The ⁷G terms of g¹⁰ with Coulomb repulsion on a sphere: a test of Hund's first rule by pair counting

Ten electrons occupy the 18 states of one l = 4 shell, without spin–orbit coupling. With n_λ the number of pairs of orbital angular momentum λ,
H = 100 n₀ + 17 n₁ + 20 n₂ − 7 n₃ − n₄ − 17 n₅ − 6 n₆ − 18 n₇ + 20 n₈,
scaled and rounded from Coulomb repulsion on a sphere's surface, less its monopole part. Bound E, the lowest of the three ⁷G terms, and compare it with the term that Hund's rules pick.

Bounds are rounded outwards (lower ones down, upper ones up), the certificate's collected terms down, and the distance to Hund's term up. Gaps and percentages come from the printed numbers.

Hund's term ⁹G occurs once and contains the determinant with m = 4, …, −4 up and m = 4 down. That has n₀ = 1/9, n₁ = 10/3, n₂ = 5/9, n₃ = 70/9, n₄ = 1, n₅ = 110/9, n₆ = 13/9, n₇ = 50/3 and n₈ = 17/9, so E(⁹G) ≈ −455.22.

Minimizing ⟨H⟩ over mean n_λ ≥ 0, under conditions that every state obeys, bounds E from below. Of the 45 pairs, spin 3 makes Y = n₁ + n₃ + n₅ + n₇ = S(S + 1)/2 + 3·10·8/8 = 36 triplets. L = 4 fixes X = 2 n₁ + 6 n₂ + 12 n₃ + 20 n₄ + 30 n₅ + 42 n₆ + 56 n₇ + 72 n₈ at 20 + 10·8·20 = 1620. So E ≥ −672.3, at n₅ = 387/13, n₆ = 9 and n₇ = 81/13. The squares of the charge and spin multipoles of rank k ≤ 8 can't be negative: G_k = 10 + 2 Σ R_k n_λ ≥ 0 and G′_k = 30 + 2 (Σ_(λ odd) − 3 Σ_(λ even)) R_k n_λ ≥ 0, with the 6j symbol R_k = 9(−1)^λ{4 4 λ; 4 4 k}. The eight holes form pairs too. In a channel of w = 2λ + 1 (singlet) or 3(2λ + 1) (triplet) states, reordering the operators counts h_λ = n_λ + w(1 − 2·10/18) ≥ 0 of them, so n₀ ≥ 1/9, n₁ ≥ 1, n₂ ≥ 5/9, n₃ ≥ 7/3, n₄ ≥ 1, n₅ ≥ 11/3, n₆ ≥ 13/9, n₇ ≥ 5 and n₈ ≥ 17/9. With v particles unpaired (the seniority), the quasi-spin Casimir gives n₀ = (10 − v)(10 − v)/36. The levels divide into 1 with v = 6 and 2 with v = 8, so n₀ ≤ 4/9.

Each step imposes the violated condition that raises the bound most. Only the closest runners-up are named, and bounds come from the unrounded minima.
1. G₂ = 10 + (1540 n₀ + 1309 n₁ + 883 n₂ + 334 n₃ − 230 n₄ − 665 n₅ − 791 n₆ − 392 n₇ + 784 n₈)/770 is −28.1 there. Imposing G₂ ≥ 0 gives E ≥ −521.1, at n₃ ≈ 12.23, n₄ = 9, n₅ ≈ 1.46 and n₇ ≈ 22.31. In its place, G₆ (which was −12) would give −614.4, n₈ ≥ 17/9 would give −621.0 and n₁ ≥ 1 would give −639.4.
2. G₄ = 10 + (2002 n₀ + 1001 n₁ − 299 n₂ − 949 n₃ − 467 n₄ + 581 n₅ + 721 n₆ − 784 n₇ + 196 n₈)/1001 is −22.4 there. Imposing G₄ ≥ 0 gives E ≥ −435.8, at n₁ = 397/90, n₃ ≈ 9.81, n₅ ≈ 4.01, n₆ = 9 and n₇ ≈ 17.77. In its place, n₈ ≥ 17/9 would give −484.5, n₅ ≥ 11/3 would give −505.0 and n₁ ≥ 1 would give −505.9.
3. Imposing n₀ ≥ 1/9 gives E ≥ −428.8, at n₀ = 1/9, n₁ ≈ 4.26, n₃ ≈ 9.83, n₅ ≈ 4.10, n₆ = 80/9 and n₇ ≈ 17.81. In its place, n₈ ≥ 17/9 would give −431.7.
4. Imposing n₈ ≥ 17/9 gives E ≥ −424.8, at n₀ = 1/9, n₁ ≈ 2.38, n₃ ≈ 11.43, n₅ ≈ 7.49, n₆ = 7, n₇ ≈ 14.70 and n₈ = 17/9. In its place, G₃ (which was −9.6) would give −425.0.
5. Imposing n₂ ≥ 5/9 gives E ≥ −423.2, at n₀ = 1/9, n₁ ≈ 2.17, n₂ = 5/9, n₃ ≈ 10.87, n₅ ≈ 8.10, n₆ = 58/9, n₇ ≈ 14.86 and n₈ = 17/9. In its place, G₇ (which was −2.2) would give −423.7.
6. G₇ = 10 − (1430 n₀ − 572 n₁ − 364 n₂ + 728 n₃ − 560 n₄ + 260 n₅ − 76 n₆ + 13 n₇ − n₈)/715 is −1.80 there. Imposing G₇ ≥ 0 gives E ≥ −422.3, at n₀ = 1/9, n₁ ≈ 2.37, n₂ = 5/9, n₃ ≈ 9.77, n₄ ≈ 1.07, n₅ ≈ 8.64, n₆ ≈ 5.38, n₇ ≈ 15.22 and n₈ = 17/9. In its place, n₄ ≥ 1 would give −422.3.
Now all 25 hold. For a certificate, subtract the conditions with rounded multipliers, collect terms, and give all 45 pairs the lowest coefficient:
H ≥ H − 12.29 G₂ − 3.824 G₄ − 64.41 h₀ − 3.272 h₈ − 2.559 h₂ − 0.4784 G₇ + 12.39 (Y − 36) + 0.01184 (X − 1620)
≥ −616.387 + 4.318 n₀ + 4.313 n₁ + 4.317 n₂ + 4.313 n₃ + 4.317 n₄ + 4.313 n₅ + 4.317 n₆ + 4.313 n₇ + 4.317 n₈
≥ −616.387 + 45·4.313 ≥ −422.4. The unrounded certificate, which isn't printed, proves the stronger −422.3.

The best ⁷G vector in 20 determinants, with n_λ ≈ 0.17, 3.17, 1.08, 6.88, 2.31, 10.58, 3.04, 15.37, 2.40, gives E ≤ −384.4. Its excess of 38.0 over −422.4 comes from the certificate's terms (multiplier times value in the unrounded state), led by 12.29·1.63 for G₂ (53%), 3.824·2.36 for G₄ (24%), 64.41·0.0623 for h₀ (11%), 0.4784·3.74 for G₇ (5%) and 3.272·0.509 for h₈ (4%). The linear program (5 ms) leaves a gap of 53% of 70.9, that vector's distance to ⁹G. For O cubic in the fermion operators, O†O + OO† ≥ 0 has no three-body part. These T1 and T2 conditions (0.2 s) raise the bound to −410.5 (gap 37%).
So 44.7 ≤ E − E(⁹G) ≤ 70.9, with the lower bound from the run with T1 and T2, whose own certificate isn't printed. The ⁷G terms obey Hund's first rule, as is proved from step 2 on.

Lower and upper bounds on the lowest term of each of these types, measured from ⁹G:
term | how many | linear program | + T1, T2 | at most
⁷P | 2 | 33.1 | 46.9 | 91.1
⁷D | 2 | 33.1 | 45.6 | 76.5
⁷F | 4 | 33.0 | 44.9 | 58.7
⁷G | 3 | 32.9 | 44.7 | 70.9
⁷H | 4 | 32.9 | 45.1 | 64.4
⁷I | 3 | 33.0 | 45.7 | 65.8
⁷K | 3 | 33.4 | 46.3 | 74.5
⁷L | 2 | 33.9 | 47.1 | 75.3
⁷M | 2 | 34.5 | 48.0 | 73.7